A moment bootstrap for the spinless t–V model on the tetramerized chain at n = 1/2

Spinless fermions move on an infinite one-dimensional lattice with sites A, B, C and D in each cell. Each cell's bonds, with the far end's cell offset in brackets, are of three types:
  α (in tetramers): A–B, C–D, with t = 1, V = 1
  β (in tetramers): B–C, with t = 1, V = 1
  γ (between tetramers): D–A(1), with t = 0.7, V = 0.7
Each site has two bonds.

  H = Σ_bonds [−t T_ij + V q_i q_j],

with T_ij = c†_i c_j + h.c. and q_i = n_i − ½. There are n = 1/2 fermions per site, or 2 per cell, and e is the ground-state energy per site. Which families of operators raise the lower bound on e most?

Bounds on e are rounded outwards (lower ones down, upper ones up), and a tiny safety margin can shift even round values. Gaps and percentages come from the rounded bounds.

For any operators O_a, the matrix ⟨O_a† O_b⟩ is positive semidefinite. The expectation values (moments) of a ground state averaged over the symmetries of H, particle–hole included, obey this. So the least energy of all symmetric moments that do, and that have the given density, is a lower bound, which a sum of squares certifies. Sites are named by position, so B1 is site B of cell 1. The equations of motion
  [c(A1), H] = −0.7 c(D0) − c(B1) + 0.7 q(D0) c(A1) + q(B1) c(A1),
  [c(B0), H] = −[c(A0) + c(C0)] + [q(A0) + q(C0)] c(B0)
suggest which O to try.

Positive density matrices on single bonds, kept throughout, give e ≥ −1.15626. At that optimum the amplitudes g = ⟨c†_i c_j⟩ around site A have Σg² = 2 × 0.500² ≈ 0.500, above Pauli's limit ⟨n⟩(1 − ⟨n⟩) = 0.500 × 0.500 ≈ 0.250. Operators are taken from windows: those of radius 0 to 15, counted in bonds, around the sites A0 B0 C0 D0 A1 B1 C1 D1 hold 8, 10, 12, 14, …, 36 and 38 sites. Taking as O every c_i and c†_i in the largest window gives −0.82838. With windows of radius 0, 1, 2, 3, 5, 8, 12 and 15 this bound is −0.84011, −0.83472, −0.83252, −0.83120, −0.82953, −0.82879, −0.82846 and −0.82838.

Upper bounds come from trial states. Uncorrelated sites, filled at random, have energy 0. A Hartree–Fock state with about equal densities on equivalent sites gives e ≤ −0.70206. A matrix-product state of bond dimension 16 gives e ≤ −0.70997. A gap is the distance from a lower bound to −0.70997, relative to the energy 0.70997 gained over the uncorrelated sites.

Each round now tries every remaining family and keeps the best. One-site operators fill the window of radius 7, and the others that of radius 6, which has 19 bonds. Here a pair i, j is a bond; a triple i, j, k is any three connected sites; l is two bonds from i. Adjoints are included. The 6-site ρ is the density matrix of the sites B0 C0 D0 A1 B1 C1. A ground state also has ⟨[H, O]⟩ = 0, which is tried for number-conserving O of low degree whose equation needs no new moments. Each entry is the rise of the rounded lower bound, in percent of the distance 0.11841 from −0.82838 to the upper bound, and 0 stands for anything under 0.05.
family | new moments at first | round 1 | round 2 | round 3 | round 4
{n_i, c†_i c_j} | 126 | 85.2 | 0.3 | 0.2 | 0.2
c_i c_j | 41 | 0 | 0 | 0 | 0
q_i c_j | 180 | 92.5 | kept | kept | kept
c†_i c_j c_k | 307 | 0 | 5.0 | kept | kept
q_i q_j c_k | 314 | 83.6 | 4.2 | 0.4 | 0.3
c†_i c_l | 78 | 0 | 0 | 0 | 0
c_i c_l | 41 | 0 | 0 | 0 | 0
6-site ρ | 137 | 87.2 | 2.9 | 0.7 | kept
⟨[H, O]⟩ = 0 | 0 | no equations | 0.1 | 0 | 0.1
Once q_i c_j is in, the gain from c†_i c_j c_k grows from 0% to 5.0%. Most of what {n_i, c†_i c_j} offered in round 1 is also supplied by q_i c_j. Most of what 6-site ρ offered in round 1 is also supplied by q_i c_j.

In the ladder each row adds to those above it. The last columns are some uncertified means at one optimum. Sums and limits use their unrounded values.
added | moments | largest matrix | seconds for this solve alone | lower bound | gap | T_ij on α | T_ij on β | q_i q_j on β | T_ij on γ | q_i q_j on γ | Σg² | Pauli's limit
bonds only | 6 | 2 | <0.1 | −1.15626 | 63% | 1.000 | 1.000 | −0.250 | 1.000 | −0.250 | 0.500 | 0.250
c_i | 57 | 38 | <0.1 | −0.82838 | 17% | 0.782 | 0.520 | −0.250 | 0.436 | −0.250 | 0.200 | 0.250
q_i c_j | 237 | 76 | <0.1 | −0.71884 | 1.2% | 0.784 | 0.480 | −0.105 | 0.403 | −0.095 | 0.194 | 0.250
c†_i c_j c_k | 715 | 130 | 0.5 | −0.71297 | 0.42% | 0.809 | 0.461 | −0.089 | 0.375 | −0.074 | 0.199 | 0.250
6-site ρ | 804 | 130 | 0.6 | −0.71220 | 0.31% | 0.813 | 0.459 | −0.087 | 0.369 | −0.069 | 0.199 | 0.250
q_i q_j c_k | 1487 | 184 | 2 | −0.71183 | 0.26% | 0.814 | 0.459 | −0.086 | 0.368 | −0.067 | 0.200 | 0.250
all the others at once | 1784 | 184 | 3 | −0.71145 | 0.21% | 0.820 | 0.455 | −0.082 | 0.366 | −0.062 | 0.201 | 0.250

From the bound −0.71183 after round 4, leaving out c_i costs 0.00369; q_i c_j costs 0.00224; c†_i c_j c_k costs 0.00138; 6-site ρ costs 0.00071; q_i q_j c_k costs 0.00037.

Result: −0.71145 ≤ e ≤ −0.70997, a gap of 0.21%. The best mean-field energy found, −0.70206, is too high by 0.00791 to 0.00939.